A sum of squares for a multi-spin Ising model in a transverse field on a graph of seven sites and ten bonds

Each site has a spin ½ with Pauli matrices X, Y, Z, and a string is a product of these. Enclose the lowest eigenvalue E₀ of
  (a) H = −Z₁Z₂Z₃ − Z₂Z₃Z₅ − Z₂Z₄Z₅ − Z₃Z₅Z₆ − X₁ − X₂ − X₃ − X₄ − X₅ − X₆ − X₇
  (b) H = −2Z₁Z₂Z₃ − 4Z₂Z₃Z₅ − 2Z₂Z₄Z₅ − 2Z₃Z₅Z₆ − 5X₁ − 2X₂ − 2X₃ − 5X₄ − 2X₅ − 2X₆ − 2X₇

Bounds are rounded outwards (lower ones down, upper ones up). Unless stated otherwise, percentages come from the rounded numbers as printed.

(a) Giving each term its own lowest eigenvalue, E₀ ≥ −11. The aim is to write the energy as a constant plus squares A†A, whose means cannot be negative. H is unchanged by the site permutation (1 4)(3 5). Average the ground state over the group that this generates, and write ≃ between operators that then have equal means. Then H ≃ −2Z₁Z₂Z₃ − Z₂Z₃Z₅ − Z₃Z₅Z₆ − 2X₁ − X₂ − 2X₃ − X₆ − X₇. In A†A, two strings with real coefficients leave a cross term only if they commute, and a relative factor i reverses that. Take
  A₁ = 1 − 3Z₂Z₃Z₅ + 2iY₂Z₃Z₅ + Z₃Z₄ + Z₁Z₅
    A₁†A₁ = 16 − 6Z₂Z₃Z₅ + 2Z₃Z₄ + 2Z₁Z₅ − 12X₂ − 6Z₂Z₄Z₅ − 6Z₁Z₂Z₃ + 2Z₁Z₃Z₄Z₅ ≃ 16 − 6Z₂Z₃Z₅ + 4Z₁Z₅ − 12X₂ − 12Z₁Z₂Z₃ + 2Z₁Z₃Z₄Z₅
  A₂ = 6 − 2Z₃Z₅Z₆ − 5X₆ − Z₂Z₆
    A₂² = 66 − 24Z₃Z₅Z₆ − 60X₆ − 12Z₂Z₆ + 4Z₂Z₃Z₅
  A₃ = 11 − 2Z₁Z₂Z₃ − 10X₁ − 3Z₁Z₅ − Z₁Z₃Z₄Z₅ − Z₁Z₂Z₅Z₆
    A₃² = 236 − 44Z₁Z₂Z₃ − 220X₁ − 66Z₁Z₅ − 22Z₁Z₃Z₄Z₅ − 22Z₁Z₂Z₅Z₆ + 12Z₂Z₃Z₅ + 4Z₂Z₄Z₅ + 4Z₃Z₅Z₆ + 6Z₃Z₄ + 6Z₂Z₆ + 2Z₂Z₃Z₄Z₆ ≃ 236 − 40Z₁Z₂Z₃ − 220X₁ − 60Z₁Z₅ − 22Z₁Z₃Z₄Z₅ − 20Z₁Z₂Z₅Z₆ + 12Z₂Z₃Z₅ + 4Z₃Z₅Z₆ + 6Z₂Z₆
  A₄ = 4 − Z₂Z₃Z₅ − Z₂Z₄Z₅ − Z₃Z₅Z₆ − 3X₅
    A₄² = 28 − 8Z₂Z₃Z₅ − 8Z₂Z₄Z₅ − 8Z₃Z₅Z₆ − 24X₅ + 2Z₃Z₄ + 2Z₂Z₆ + 2Z₂Z₃Z₄Z₆ ≃ 28 − 8Z₂Z₃Z₅ − 8Z₁Z₂Z₃ − 8Z₃Z₅Z₆ − 24X₃ + 2Z₁Z₅ + 2Z₂Z₆ + 2Z₁Z₂Z₅Z₆
Let W = 10A₁†A₁ + 2A₂² + A₃² + 10A₄², and compare it with the energy term by term:
operator | coefficient in W | in 120H
Z₁Z₂Z₃ | 10·(−12) − 40 + 10·(−8) = −240 | −240
Z₂Z₃Z₅ | 10·(−6) + 2·4 + 12 + 10·(−8) = −120 | −120
Z₃Z₅Z₆ | 2·(−24) + 4 + 10·(−8) = −124 | −120
X₁ | −220 | −240
X₂ | 10·(−12) = −120 | −120
X₃ | 10·(−24) = −240 | −240
X₆ | 2·(−60) = −120 | −120
X₇ | 0 | −120
Z₁Z₅ | 10·4 − 60 + 10·2 = 0 | 0
Z₁Z₃Z₄Z₅ | 10·2 − 22 = −2 | 0
Z₂Z₆ | 2·(−12) + 6 + 10·2 = 2 | 0
Z₁Z₂Z₅Z₆ | −20 + 10·2 = 0 | 0
1 | 10·16 + 2·66 + 236 + 10·28 = 808 | 0
So 120H ≃ W − 808 + 4Z₃Z₅Z₆ − 20X₁ − 120X₇ + 2Z₁Z₃Z₄Z₅ − 2Z₂Z₆. As ⟨W⟩ ≥ 0 and no string's mean exceeds 1 in size, E₀ ≥ (−808 − 4 − 20 − 120 − 2 − 2)/120 = −239/30 ≥ −7.9667.

For an upper bound, start from the state with X₁ = X₂ = X₃ = X₄ = X₅ = X₆ = X₇ = 1. With c = cos θ and s = sin θ, U = exp(iθG/2) has U†PU = cP + i·sPG if P anticommutes with G. Apply U in turn for
  G = Z₂Z₃Y₅, c₁ = 24/25, s₁ = 7/25
  G = Z₃Z₅Y₆, c₂ = 24/25, s₂ = 7/25
  G = Z₂Y₄Z₅, c₃ = 24/25, s₃ = 7/25
  G = Y₁Z₂Z₃, c₄ = 24/25, s₄ = 7/25
Only products of the fixed strings have nonzero means in the starting state, so ⟨Z₁Z₂Z₃⟩ = s₄ = 7/25, ⟨Z₂Z₃Z₅⟩ = s₁ = 7/25, ⟨Z₂Z₄Z₅⟩ = s₃ = 7/25, ⟨Z₃Z₅Z₆⟩ = s₂ = 7/25, ⟨X₁⟩ = c₄ = 24/25, ⟨X₂⟩ = c₁c₃c₄ = 13824/15625, ⟨X₃⟩ = c₁c₂c₄ = 13824/15625, ⟨X₄⟩ = c₃ = 24/25, ⟨X₅⟩ = c₁c₂c₃ = 13824/15625, ⟨X₆⟩ = c₂ = 24/25, ⟨X₇⟩ = 1. This gives ⟨H⟩ = −7/25 − 7/25 − 7/25 − 7/25 − 24/25 − 13824/15625 − 13824/15625 − 24/25 − 13824/15625 − 24/25 − 1 ≤ −7.6542.

Hence −7.9667 ≤ E₀ ≤ −7.6542, a gap of 4.1% of the trial energy's depth below the spectrum's mean (at 0). Numerically (uncertified) E₀ ≈ −7.7206, so the lower bound has 79% of the slack. Of the unrounded lower bound's slack in the ground state, in shares rounded to add up, the squares in turn hold 23%, 3%, 14%, 23%, and the leftover terms 37%.

(b) Term by term, E₀ ≥ −30. Average as before. Then H ≃ −4Z₁Z₂Z₃ − 4Z₂Z₃Z₅ − 2Z₃Z₅Z₆ − 10X₁ − 2X₂ − 4X₃ − 2X₆ − 2X₇. Take
  A₁ = 5 − 3Z₃Z₅Z₆ − 4X₆
    A₁² = 50 − 30Z₃Z₅Z₆ − 40X₆
  A₂ = 4 − Z₁Z₂Z₃ − 2Z₂Z₃Z₅ − X₂ − 2X₃
    A₂² = 26 − 8Z₁Z₂Z₃ − 16Z₂Z₃Z₅ − 8X₂ − 16X₃ + 4Z₁Z₅ + 4X₂X₃
  A₃ = 2X₂ − 2X₅ − iZ₃Y₅Z₆
    A₃†A₃ = 9 − 8X₂X₅ − 4Z₃Z₅Z₆ ≃ 9 − 8X₂X₃ − 4Z₃Z₅Z₆
  A₄ = Z₃ − 10Z₄ + 10iY₄ + 2Z₂Z₅
    A₄†A₄ = 205 − 20Z₃Z₄ + 4Z₂Z₃Z₅ − 200X₄ − 40Z₂Z₄Z₅ ≃ 205 − 20Z₁Z₅ + 4Z₂Z₃Z₅ − 200X₁ − 40Z₁Z₂Z₃
Let W = 2A₁² + 10A₂² + 5A₃†A₃ + 2A₄†A₄:
operator | in W | in 40H
Z₁Z₂Z₃ | 10·(−8) + 2·(−40) = −160 | −160
Z₂Z₃Z₅ | 10·(−16) + 2·4 = −152 | −160
Z₃Z₅Z₆ | 2·(−30) + 5·(−4) = −80 | −80
X₁ | 2·(−200) = −400 | −400
X₂ | 10·(−8) = −80 | −80
X₃ | 10·(−16) = −160 | −160
X₆ | 2·(−40) = −80 | −80
X₇ | 0 | −80
Z₁Z₅ | 10·4 + 2·(−20) = 0 | 0
X₂X₃ | 10·4 + 5·(−8) = 0 | 0
1 | 2·50 + 10·26 + 5·9 + 2·205 = 815 | 0
So 40H ≃ W − 815 − 8Z₂Z₃Z₅ − 80X₇. Thus E₀ ≥ (−815 − 8 − 80)/40 = −22.575.

For an upper bound, start from the state with X₁ = X₂ = X₃ = X₄ = X₅ = X₆ = X₇ = 1. Apply U in turn for
  G = Z₂Z₃Y₅, c₁ = 4/5, s₁ = 3/5
  G = Z₃Z₅Y₆, c₂ = 12/13, s₂ = 5/13
  G = Z₂Y₄Z₅, c₃ = 24/25, s₃ = 7/25
  G = Y₁Z₂Z₃, c₄ = 24/25, s₄ = 7/25
Then ⟨Z₁Z₂Z₃⟩ = s₄ = 7/25, ⟨Z₂Z₃Z₅⟩ = s₁ = 3/5, ⟨Z₂Z₄Z₅⟩ = s₃ = 7/25, ⟨Z₃Z₅Z₆⟩ = s₂ = 5/13, ⟨X₁⟩ = c₄ = 24/25, ⟨X₂⟩ = c₁c₃c₄ = 2304/3125, ⟨X₃⟩ = c₁c₂c₄ = 1152/1625, ⟨X₄⟩ = c₃ = 24/25, ⟨X₅⟩ = c₁c₂c₃ = 1152/1625, ⟨X₆⟩ = c₂ = 12/13, ⟨X₇⟩ = 1. This gives ⟨H⟩ = −2·(7/25) − 4·(3/5) − 2·(7/25) − 2·(5/13) − 5·(24/25) − 2·(2304/3125) − 2·(1152/1625) − 5·(24/25) − 2·(1152/1625) − 2·(12/13) − 2 ≤ −22.0456.

Hence −22.575 ≤ E₀ ≤ −22.0456, a gap of 2.4% of the trial energy's depth below the spectrum's mean (at 0). Numerically E₀ ≈ −22.1616, so the lower bound has 78% of the slack. The squares hold 20%, 47%, 12%, 2%, and the leftover terms 19%.